Slowest relaxation of a stirred mixture of 4 species

N particles react by
2A ⇌ C + D, k = 1 forward, 1 back
A + B ⇌ A + C, k = 2 forward, 4 back
A + B ⇌ 2C, k = 2 forward, 4 back
A + C ⇌ B + D, k = 2 forward, 1 back
A + D ⇌ 2D, k = 1 forward, 1 back
B + C ⇌ C + D, k = 1 forward, 2 back
C + D ⇌ 2D, k = 1 forward, 1 back
at rates k·nn′/N, or k·n(n − 1)/N for like reactants. Bound the master equation's least nonzero decay rate Δ, over all compositions, as N → ∞.

All bounds are rounded outwards (lower ones down, upper ones up). The percentage width comes from the printed bounds.

Write dp/dt = −Hp/N. Detailed balance holds at A:B:C:D = 1:2:1:1, so H is similar to a sum of positive terms hᵢⱼ, one for each pair of particles. Two particles: H = [[2,0,0,−1,0], [0,1,0,0,−2], [0,0,1,−2,0], [−2,0,−1,4,−2], [0,−1,0,−1,4]] on AA,AD,BC,CD,DD; H = [[4,−4,0,−8], [−2,6,−1,0], [0,−2,1,0], [−2,0,0,8]] on AB,AC,BD,CC; and H = 0 on any other pair. So a pair term has norm 11.

Upper bounds. The fractions obey a′ = −2a² − 2ab − 2ac − ad + bd + 4c² + 2cd + d², b′ = −4ab + 6ac − bc − bd + 4c² + 2cd, c′ = a² + 6ab − 6ac + bd − 8c² − 2cd + d², d′ = a² + 2ac + ad + bc − bd − 2cd − 2d². Near an equilibrium, linear observables are eigenfunctions up to an error of order 1/√N, so each nonzero eigenvalue x of the linearized dynamics is at least Δ. Among the species present, its matrix is minus the Jacobian. For absent species it is instead minus the rate matrix of one such particle in that background, which counts as lost when a reaction leaves two of them. For example, by composition A:B:C:D,
0:1:0:0 has [[4,0,0,0], [0,0,0,0], [0,0,1,0], [0,0,0,1]], x(x − 1)²(x − 4) = 0, so Δ ≤ 1.
1:2:1:1 has [[11,1,−8,−5], [2,6,−14,0], [−8,−7,24,−2], [−5,0,−2,7]]/5, x(25x³ − 240x² + 568x − 298) = 0, so Δ ≤ 0.7360.

Lower bounds. H² sums products of pair terms that coincide (≥ 0), share one particle (T) or are disjoint (R ≥ 0). If T + tR ≥ κH for n particles and some fixed t, averaging over the n-subsets of N particles gives T + tR(n − 3)/(N − 3) ≥ κH(N − 2)/(n − 2). For large N the left side is at most H², so Δ ≥ κ/(n − 2).

Lower bounds on Δ as n grows. Knabe's version uses only the n-particle gap ε and the pair term's norm, and the other columns are κ/(n − 2):
n | largest matrix | gap ε of H ≥ | Knabe (ε − 11)/(n − 2) | t = 0 | t = 1 | t = 100 | seconds
3 | 19 | 0.8955 | none | fails (≈ −4.0) | fails (≈ −4.0) | fails (≈ −4.0) | 0.03
4 | 34 | 1.824 | none | fails (≈ −1.9) | fails (≈ −1.2) | 0.156 | 0.03
5 | 55 | 2.612 | none | fails (≈ −0.97) | fails (≈ −0.43) | 0.430 | 0.03
7 | 119 | 3.823 | none | fails (≈ −0.29) | 0.0559 | 0.645 | 0.08
10 | 285 | 5.959 | none | fails (≈ −0.019) | 0.324 | 0.717 | 0.4

So 0.717 ≤ Δ ≤ 0.7360, a width of 2.6% of the upper bound. A worst state (uncertified) at n = 10, t = 100 has mean composition 19:42:18:21%, against 20:40:20:20% for the best equilibrium above.